Lower bounds from smaller clusters, for a negative biexciton with hole mass 1 and electron mass 1.5 in a plane

Five point charges move in a continuous plane, with H = Σ pᵢ²/2mᵢ + Σᵢ<ⱼ qᵢqⱼ/rᵢⱼ and ħ = 1. Particles 1 to 5 have charges −1, −1, −1, +1, +1 and masses 1.5, 1.5, 1.5, 1, 1. E is the bottom of the spectrum, at zero total momentum. No exclusion principle is imposed, as if identical particles were bosons or all had different internal states. Labels such as 14 name groups of particles. Bound E by splitting H.

Bounds are rounded outwards (lower ones down, upper ones up). Gaps, and percentages of them, come from the printed numbers.

If H is split into pieces, E is at least the sum of their ground energies. An attraction −g/r with kinetic energy νk²/2, where the momentum k is conjugate to the separation, has the ground energy −2g²/ν. An isolated pair has ν = 1/mᵢ + 1/mⱼ:
attracting pairs | g | ν | energy alone
14, 15, 24, 25, 34, 35 | 1 | 5/3 | −1.2

Drop the repulsions (12, 13, 23, 45) and divide each particle's kinetic energy equally among its attractions. Rounded down, the pairs get ν₁₄ = ν₁₅ = ν₂₄ = ν₂₅ = ν₃₄ = ν₃₅ = 2/3, so E ≥ −2[6 × 1/(2/3)] = −18.0000. Tuning the shares was found to gain under 1%.

At zero total momentum p₁ can be eliminated, and any combination Σcₙpₙ with cⱼ − cᵢ = 1 (and c₁ = 0) is conjugate to the separation of i and j. A semidefinite program picks
k₁₄ = 0.566p₂ + 0.566p₃ + p₄ + 0.434p₅, ν₁₄ = 1.04
k₁₅ = 0.566p₂ + 0.566p₃ + 0.434p₄ + p₅, ν₁₅ = 1.04
k₂₄ = −0.566p₂ + 0.434p₄ − 0.131p₅, ν₂₄ = 1.04
k₂₅ = −0.566p₂ − 0.131p₄ + 0.434p₅, ν₂₅ = 1.04
k₃₄ = −0.566p₃ + 0.434p₄ − 0.131p₅, ν₃₄ = 1.04
k₃₅ = −0.566p₃ − 0.131p₄ + 0.434p₅, ν₃₅ = 1.04
To three decimals, Σνk² is 1.333p₂² + 1.333p₃² + 1.663p₄² + 1.663p₅² + 1.333p₂·p₃ + 1.332p₂·p₄ + 1.332p₂·p₅ + 1.332p₃·p₄ + 1.332p₃·p₅ + 1.332p₄·p₅, and twice the kinetic energy is 1.333p₂² + 1.333p₃² + 1.667p₄² + 1.667p₅² + 1.333p₂·p₃ + 1.333p₂·p₄ + 1.333p₂·p₅ + 1.333p₃·p₄ + 1.333p₃·p₅ + 1.333p₄·p₅. Unrounded, the latter minus the former is positive semidefinite. So E ≥ −2[6 × 1/1.04] ≥ −11.5385.

A triple can also keep part of a repulsion. Each takes a positive part of the kinetic form, which fixes its three ν (rounded here, with their shares of the isolated values; the rest of each is spent in triples that lack that pair). Its energy is at least inf (hφ)/φ for its Hamiltonian h and any φ > 0 (Barta). Here log φ is a polynomial of 255 terms in compactified distances, and Bernstein expansions verify the infimum. With optimized shares:
145 (and likewise 245, 345): potential −0.27/r₁₄ − 0.27/r₁₅ + (1/3)/r₄₅, with ν₁₄ = 0.4031 (24%), ν₁₅ = 0.4031 (24%), ν₄₅ = 0.0363 (1.8%). Its pair 14 alone would have −0.3617, and the triple is above −0.39943.
124 (and likewise 125, 134, 135, 234, 235): potential −0.365/r₁₄ − 0.365/r₂₄ + 0.5/r₁₂, with ν₁₄ = 0.5002 (30%), ν₂₄ = 0.5002 (30%), ν₁₂ = 0.0705 (5.3%). Its pair 14 alone would have −0.5327, and the triple is above −0.54131.
So E ≥ −3 × 0.39943 − 6 × 0.54131 ≥ −4.4462.

From above, 300 correlated Gaussians give E ≤ −2.9852, in ball arithmetic. Relative to that energy:
pieces | E ≥ | gap | seconds
pairs, equal shares | −18.0000 | 503% | –
pairs, mixed momenta | −11.5385 | 287% | 0.03
triples | −4.4462 | 49% | 78
Thus −4.4462 ≤ E ≤ −2.9852, from the row for triples. Triples close 83% of the gap that pairs leave.

The rest is uncertified. The triples' own trial energies add up to −4.4035, so up to about 2.9% of their gap comes from bounding them, and the rest from the splitting. With the repulsions dropped, the best triples would give about −11.1. In the Gaussian state the repulsion is 2.67 (12, 13, 23) and 1.08 (45), or 44% of the pairs' gap of 8.5533. Each triple's mean in that state exceeds its bound. The last column is the loss, relative to |E|, of the best splitting without that triple and its copies.
triple | mean | excess, over all copies | loss without it
145 (×3) | −0.25050 | 0.44679 | 33%
124 (×6) | −0.37229 | 1.01412 | 139%

The relaxations' optimal ⟨1/r⟩, beside the Gaussian state's:
pairs | coupling | pairs' optimum | triples' optimum | Gaussians
12, 13, 23 | +1 | dropped | 0.71 | 0.890
14, 15, 24, 25, 34, 35 | −1 | 3.85 | 2.0 | 1.62
45 | +1 | dropped | 0.79 | 1.08